Handy–Bessis bounds for the potential 10/r³ − 1/r − 0.1r − 0.25r³ + 2r⁴ (five dimensions, ℓ = 1)

A particle in five dimensions has H = p² + V(r), with V = 10/r³ − 1/r − 0.1r − 0.25r³ + 2r⁴ and ħ = 2m = 1. Its angular momentum is ℓ = 1. Bound the lowest level of this sector, E₀.

Bounds, including derived ones, are rounded outwards (lower ones down, upper ones up). Widths and widening factors come from the printed numbers.

The reduced radial function u obeys −u″ + Uu = Eu, with U = 10r⁻³ + 6r⁻² − r⁻¹ − 0.1r − 0.25r³ + 2r⁴, and vanishes at the origin faster than any power. The lowest state has no node, so μₜ = ∫rᵗu dr are the moments of a positive measure. For a test function h, (H − E)h = R with
  R = −h″ + (2r⁴ − 0.25r³ − 0.1r − r⁻¹ + 6r⁻² + 10r⁻³ − E)h.
At E = E₀, ∫Ru dr = 0. Taking h = rᵗ for any integer t gives
  2μₜ₊₄ − 0.25μₜ₊₃ − 0.1μₜ₊₁ − Eμₜ − μₜ₋₁ − (t + 2)(t − 3)μₜ₋₂ + 10μₜ₋₃ = 0
With μ₀ = 1, in terms of E, μ₁, μ₋₁, μ₂, μ₋₂, μ₃ and μ₋₃,
  μ₄ = 0.5E + 0.05μ₁ + 0.5μ₋₁ − 3μ₋₂ + 0.125μ₃ − 5μ₋₃
  μ₋₄ = 0.01 + 0.1Eμ₋₁ + 0.025μ₂ + 0.1μ₋₂ − 0.2μ₃ − 0.4μ₋₃
  μ₅ = (160 + 20E + 2μ₁ + 160Eμ₁ − 940μ₋₁ + 16μ₂ − 1720μ₋₂ + 5μ₃ − 200μ₋₃)/320
  μ₋₅ = 0.025μ₁ + 0.01μ₋₁ − 0.2μ₂ + 0.1Eμ₋₂ + 0.1μ₋₃

Their Hankel matrix must be positive, also when weighted by r. Where that fails, some h has R > 0, which the integral above forbids at E₀. At E = 15,
  h = 500r² − 3200r + 7430 − 7700r⁻¹ + 4000r⁻² − 1000r⁻³ + 100r⁻⁴ + r⁻⁵
  h″ = 1000 − 15400r⁻³ + 24000r⁻⁴ − 12000r⁻⁵ + 2000r⁻⁶ + 30r⁻⁷
  R = 1000r⁶ − 6525r⁵ + 15660r⁴ − 17307.5r³ + 2745r² + 43757r − 105030 + 93447r⁻¹ − 39620.25r⁻² + 54490r⁻³ − 77500.1r⁻⁴ + 45885r⁻⁵ − 11401r⁻⁶ + 976r⁻⁷ + 10r⁻⁸
R is positive for r > 0, with minimum 36 at r ≈ 1.36. As h > 0 too, the local energy E + R/h exceeds E, and E₀ > 15 (Barta).
The table has the best bounds found as more moments are used, each with an exactly checked h. Diagonalization guides the search for E. The interval's width is relative to the first excitation energy in this sector, E₁ − E₀ ≈ 14.5.

moments | matrix size | E₀ | width | seconds
r⁻⁵ to r³ | 5 | ≥ 11.0 | — | 0.05
r⁻⁶ to r⁴ | 6 | ≥ 13.1 | — | 0.05
r⁻⁷ to r⁵ | 7 | [13.1, 354.3] | 24 | 0.2
r⁻⁸ to r⁶ | 8 | [16.0, 354.3] | 23 | 0.2
r⁻⁹ to r⁷ | 9 | [17.7, 32.7] | 1.0 | 0.1
r⁻¹¹ to r⁹ | 11 | [18.3, 20.2] | 0.13 | 0.2
r⁻¹³ to r¹¹ | 13 | [19.13, 19.54] | 0.028 | 0.2
r⁻¹⁵ to r¹³ | 15 | [19.263, 19.344] | 0.0056 | 0.3
r⁻¹⁷ to r¹⁵ | 17 | [19.286, 19.305] | 0.0013 | 0.4
r⁻²¹ to r¹⁹ | 21 | [19.2982, 19.29901] | 5.6×10⁻⁵ | 0.9

With moments from r⁻¹³ to r¹¹: leaving out the matrix weighted by r widens the interval to [17.2, 20.6], by a factor of 8.3.

Let E* be the lowest level for ℓ = 2. With test functions h,
  R = −h″ + (2r⁴ − 0.25r³ − 0.1r − r⁻¹ + 12r⁻² + 10r⁻³ − E)h
  2μₜ₊₄ − 0.25μₜ₊₃ − 0.1μₜ₊₁ − Eμₜ − μₜ₋₁ − (t + 3)(t − 4)μₜ₋₂ + 10μₜ₋₃ = 0
  μ₄ = 0.5E + 0.05μ₁ + 0.5μ₋₁ − 6μ₋₂ + 0.125μ₃ − 5μ₋₃
  μ₋₄ = 0.01 + 0.1Eμ₋₁ + 0.025μ₂ + 0.1μ₋₂ − 0.2μ₃ − μ₋₃
  μ₅ = (160 + 20E + 2μ₁ + 160Eμ₁ − 1900μ₋₁ + 16μ₂ − 1840μ₋₂ + 5μ₃ − 200μ₋₃)/320
At E = 18,
  h = 100r² − 800r + 2186 − 2470r⁻¹ + 1400r⁻² − 400r⁻³ + 50r⁻⁴ + r⁻⁵
  h″ = 200 − 4940r⁻³ + 8400r⁻⁴ − 4800r⁻⁵ + 1000r⁻⁶ + 30r⁻⁷
  R = 200r⁶ − 1625r⁵ + 4572r⁴ − 5496.5r³ + 1697.5r² + 12931.4r − 37101 + 33523.5r⁻¹ − 4458.25r⁻² + 2955r⁻³ − 16800.1r⁻⁴ + 13932r⁻⁵ − 4401r⁻⁶ + 482r⁻⁷ + 10r⁻⁸
R is positive for r > 0, with minimum 3.0 at r ≈ 1.38. Also h > 0, so E* > 18.
Moments from r⁻²¹ to r¹⁹ put E* in [22.8968, 22.89780], and E* − E₀ in [3.59779, 3.59960].